Lattice gas on the ruby lattice, with a hard core, V₂ and V₄

The infinite ruby lattice has sites (−1,−1), (2,−1), (1,1), (3,1), (−1,2), (1,3), repeated with periods (5,0) and (0,5), with metric R² = x² + xy + y². Each site has an occupation n = 0 or 1, and H = Σ V nᵢnⱼ, counting each pair once, with couplings labelled by symmetry class. No two particles may form a pair of class 1.

class | R² | example | pairs per site
1 | 3 | (2,−1) to (1,1) | 1
2 | 4 | (1,1) to (3,1) | 1
4 | 9 | (−2,1) to (1,1) | 1

Bound the least energy per site E₀ at each density θ from 0 to close packing, for (V₂, V₄) = (20, 19), (3, −1) and (−20, 11).

With spatial averages θ = ⟨n⟩ and P = ⟨nᵢnⱼ⟩, the energy per site is E = V₂P₂ + V₄P₄. An inequality that holds in every state of a small cluster can be averaged over all the cluster's symmetry images. That makes it a linear constraint on these moments in any configuration, periodic or not. Below, a, b, c, … are the values on a cluster's sites, in order, and brackets give the classes of their pairs. Coexisting domains of two structures attain the chord between their points (θ, E). Kanamori's method proves a chord to be E₀ by writing E minus the chord as a sum of nonnegative terms.

For (20, 19), E = 20P₂ + 19P₄. A search of periodic cells suggests these structures, with moments (θ, P₂, P₄):
I: the empty lattice; (0, 0, 0); E = 0
II: particles only where x + y ≡ 2, 3 mod 5 (6-site cell); (1/3, 0, 0); E = 0
III: particles only where y ≡ 1, 4, 7, 8 mod 10 (12-site cell); (1/2, 1/6, 1/2); E = 77/6

Chord I–II is exact, as E = 20P₂ + 19P₄ ≥ 0.
On the triangle a (−2,1), b (1,1), c (−1,2) [ac, bc excluded; ab in class 4], the integer N = a+b+c has ⟨N⟩ = 3θ and ⟨N²⟩ = 3θ + 2P₄, so (N−1)(N−2) ≥ 0 gives L₁ = 1 − 3θ + P₄ ≥ 0.
On the equilateral triangle a (1,1), b (3,1), c (1,3) [all pairs in class 2], (a+b+c−1)(a+b+c−2) ≥ 0 gives L₂ = 1 − 3θ + 3P₂ ≥ 0.
Chord II–III is exact, as E − (77θ − 77/3) = 19L₁ + (20/3)L₂ ≥ 0.
On (−2,1), (1,1) [in class 4], L₃ = ⟨a(1−b)⟩ = θ − P₄ ≥ 0.
Also 1/2 − θ = (1/2)L₁ + (1/2)L₃, so III is close-packed.

So at chemical potential μ the ground state has θ = 1/3 for 0 < μ < 77. A linear program at fixed θ also bounds E₀, starting from the range that the one-site moment leaves each term alone (Fréchet's inequalities). The table gives its bound at the θ of II and III as larger clusters are admitted, and the worst gap there, relative to |E| = 77/6 of III.

θ | 1/3 | 1/2 | gap
each term alone (Fréchet) | 0 | 0 | 100%
plus L on ≤ 3 sites | 0 | 77/6 | 0

For (3, −1), E = 3P₂ − P₄. The candidates are:
I: θ = 0, E = 0
IV: particles only where 4x − y ≡ 1, 2, 13, 14 mod 15 (18-site cell); (1/3, 0, 1/3); E = −1/3
III: θ = 1/2, E = 0

Chord I–IV is exact, as E + θ = L₃ + 3P₂ ≥ 0.
Chord IV–III is exact, as E − (2θ − 1) = L₂ + L₃ ≥ 0.
So θ = 1/3 for −1 < μ < 2.

For (−20, 11), E = −20P₂ + 11P₄. The candidates are:
I: θ = 0, E = 0
V: particles only at (−1,−3), (−3,−1), (−1,−1), (1,1), (3,1), (1,3), with periods (10,0), (0,10) (24-site cell); (1/4, 1/4, 0); E = −5
VI: particles only where 19x − y ≡ 1, 3, 6, 8, 12, 14, 26, 28, 32, 34, 37, 39 mod 40 (48-site cell); (3/8, 3/8, 1/6); E = −17/3
VII: particles only at (−6,−13), (−1,−13), (4,−13), (−6,−11), (−3,−11), (−1,−11), (2,−11), (4,−11), (7,−11), (−6,−8), (−1,−8), (4,−8), (−6,−6), (−3,−6), (−1,−6), (2,−6), (4,−6), (7,−6), (−6,−3), (−1,−3), (−6,−1), (−3,−1), (−1,−1), (7,−1), (1,1), (3,1), (−6,2), (1,3), (−6,4), (7,4), (−4,6), (−2,6), (1,6), (3,6), (−4,8), (1,8), (−4,11), (−2,11), (1,11), (3,11), (6,11), (8,11), (−4,13), (1,13), (6,13), with periods (15,0), (−15,30) (108-site cell); (5/12, 5/12, 29/108); E = −581/108
VIII: particles only where x ≡ 1, 3 mod 5 (6-site cell); (1/2, 1/2, 1/2); E = −9/2

On (1,1), (3,1) [in class 2], L₄ = ⟨b(1−a)⟩ = θ − P₂ ≥ 0.
Chord I–V is exact, as E + 20θ = 20L₄ + 11P₄ ≥ 0.
On a (2,−1), b (4,−1), c (1,1), d (3,1), e (−1,2), f (4,2), g (2,4), add these lines, whose means follow the arrows:
  a − e → 0
  −(cd + fg) − 2ab → −4P₂
  2bf + ae → 3P₄
  eg − af → 0, in a further class 7, with R² = 19
Over 50 allowed states the least sum is −1, so L₅ = 1 − 4P₂ + 3P₄ ≥ 0.
Chord V–VI is exact, as E − (−(16/3)θ − 11/3) = (16/3)L₄ + (11/3)L₅ ≥ 0.
On a (3,−4), b (6,−4), c (1,−2), d (6,−2), e (2,−1), f (4,−1), g (−2,1), k (1,1), l (3,1), m (6,1), o (−1,2), p (4,2), r (−4,3), s (1,3), t (6,3), u (−1,4), v (2,4), w (−4,6), β (−2,6), γ (1,6), ζ (3,6), add:
  −3(e + f + k + l + o + p + s + u + v) → −27θ
  −2(kl + ks + ls) − 3(ac + bd + ef + gr + mt + ou + pv + wβ + γζ) → −33P₂
  3(ab + ck + dl + eo + fp + gk + lm + rw + sβ + sγ + tζ + uv) − 3(cg + dm + βγ) → 27P₄
Over 140,608 allowed states the least sum is −18, so L₆ = 6 − 9θ − 11P₂ + 9P₄ ≥ 0.
Chord VI–VII is not proved: E − ((62/9)θ − 176/21) = (22/7)L₁ + (655/63)L₄ + (55/63)L₆ ≥ 0 falls 11/84 short.
Chord VII–VIII is not proved: E − ((95/9)θ − 209/21) = (55/7)L₁ + (1018/63)L₄ + (22/63)L₆ ≥ 0 falls 11/63 short, at moments (3/7, 3/7, 2/7) for which no structure was found.
So θ = 1/4 for −20 < μ < −16/3. This leaves out the structures next to an unproved chord.

The searches whose results were kept took 1 s.